Proving the ground-state spin of a ligand-bridged chain of ions of spin 1, 1/2 and 1 as the crystal field varies

The cluster has seven orbitals and nine electrons, with model parameters in eV:
- ions A and C: orbitals d₁ and d₂ at ε = −3.4; U = 4, J = 0.8
- ligands L and M: orbital p at ε = −3; U = 3
- ion B: orbital d₁ at ε = −1; U = 4
Each atom has Σ εᵢnᵢ + U Σ nᵢ↑nᵢ↓, plus Kanamori's (U − 5J/2)nᵢnⱼ − 2J Sᵢ·Sⱼ + J(c†ᵢ↑c†ᵢ↓cⱼ↓cⱼ↑ + h.c.) for each pair of its orbitals. The hopping −t Σσ (c†ᵢσ cⱼσ + h.c.) has t = 0.8 for A(d₁)–L(p), B(d₁)–L(p), B(d₁)–M(p) and C(d₁)–M(p).

Let H(λ) be this Hamiltonian with λ eV added to the levels of A(d₁), B(d₁) and C(d₁). E(S) is the finite model's lowest energy with nine electrons and total spin S. Which spin is lowest at each point of 0 ≤ λ ≤ 3?

Lower bounds are rounded down, intervals where the spin is proved are rounded inwards, and those that contain a crossing outwards. Percentages come from the printed intervals.

Values on a grid prove nothing in between, but each E is a minimum of functions linear in λ, and so is concave. It therefore lies above the chord through any two lower bounds, between their points, and below the straight line ⟨H(λ)⟩ of any one trial state, whose slope is that state's occupation of the raised orbitals. The lower bounds below come from verified Cholesky factorizations (the numbers of multiplets are 490 for S = 1/2 and 224 for S = 3/2; 1.3 s in all), and the lines from the lowest state at each point, rounded upwards.

λ | E(1/2) ≥ | line above E(1/2) | E(3/2) ≥ | line above E(3/2) | other spins ≥
0 | −18.2019 | −18.2018 + 3.2268λ | −18.2166 | −18.2165 + 3.2352λ | −18.1421
0.5 | −16.6015 | −18.1902 + 3.1775λ | −16.6127 | −18.2043 + 3.1834λ | −16.5564
1 | −15.0222 | −18.1639 + 3.1419λ | −15.0308 | −18.1768 + 3.1461λ | −14.9872
1.5 | −13.4581 | −18.1314 + 3.1156λ | −13.4650 | −18.1428 + 3.1187λ | −13.4305
1.8 | −12.5254 | −18.1107 + 3.103λ | −12.5314 | −18.1213 + 3.1056λ | −12.5012
1.9 | −12.2153 | −18.1037 + 3.0993λ | −12.2211 | −18.1141 + 3.1017λ | −12.1920
1.947 | −12.0733 | −16.4671 + 2.2568λ | −12.0753 | −18.1107 + 3.0999λ | −12.0469
1.95 | −12.0665 | −16.4664 + 2.2565λ | −12.0660 | −18.1105 + 3.0998λ | −12.0376
2 | −11.9870 | −14.7776 + 1.3954λ | −11.9368 | −16.4225 + 2.2429λ | −11.8833
3 | −10.6738 | −14.4139 + 1.2468λ | −9.7422 | −16.2084 + 2.1555λ | −8.8094

The lines above E(1/2) from λ = 2 and 3 meet at λ ≈ 2.44751, at a height of −11.3623. The nearest rival chord, under E(3/2), is at −10.9547 there and clears both ends too, so S = 1/2 on that whole interval. Between λ = 3 and 2, the chord under E(3/2) minus the line −14.4139 + 1.2468λ above E(1/2) goes from 0.9313 to −0.0165, which gives S = 1/2 from 3 down to 2.018. The points were chosen one at a time, each near the middle of a long stretch that was still open. Using every interval's chords and the lines from its two ends, they decide this much:

point added | proved | share of the range left open
0 and 3 | S = 3/2 on (0, 0.02); S = 1/2 on (2.41, 3) | 80%
1 | S = 3/2 on (0, 0.26) and (0.75, 1); S = 1/2 on (2.34, 3) | 61%
2 | S = 3/2 on (0, 0.26) and (0.75, 1.07); S = 1/2 on (1.98, 3) | 47%
1.5 | S = 3/2 on (0, 0.26) and (0.75, 1.53); S = 1/2 on (1.97, 3) | 31%
0.5 | S = 3/2 on (0, 1.53); S = 1/2 on (1.97, 3) | 15%
1.8 | S = 3/2 on (0, 1.81); S = 1/2 on (1.97, 3) | 5.3%
1.9 | S = 3/2 on (0, 1.9); S = 1/2 on (1.97, 3) | 2.3%
1.95 | S = 3/2 on (0, 1.945); S = 1/2 on (1.95, 3) | 0.17%
1.947 | S = 3/2 on (0, 1.94927); S = 1/2 on (1.9496, 3) | 0.011%

The quartet and the doublet cross somewhere in 1.94927 ≤ λ ≤ 1.94960. At λ = 1.95 their lines' slopes are 3.0998 and 2.2565, so raising λ favours the doublet.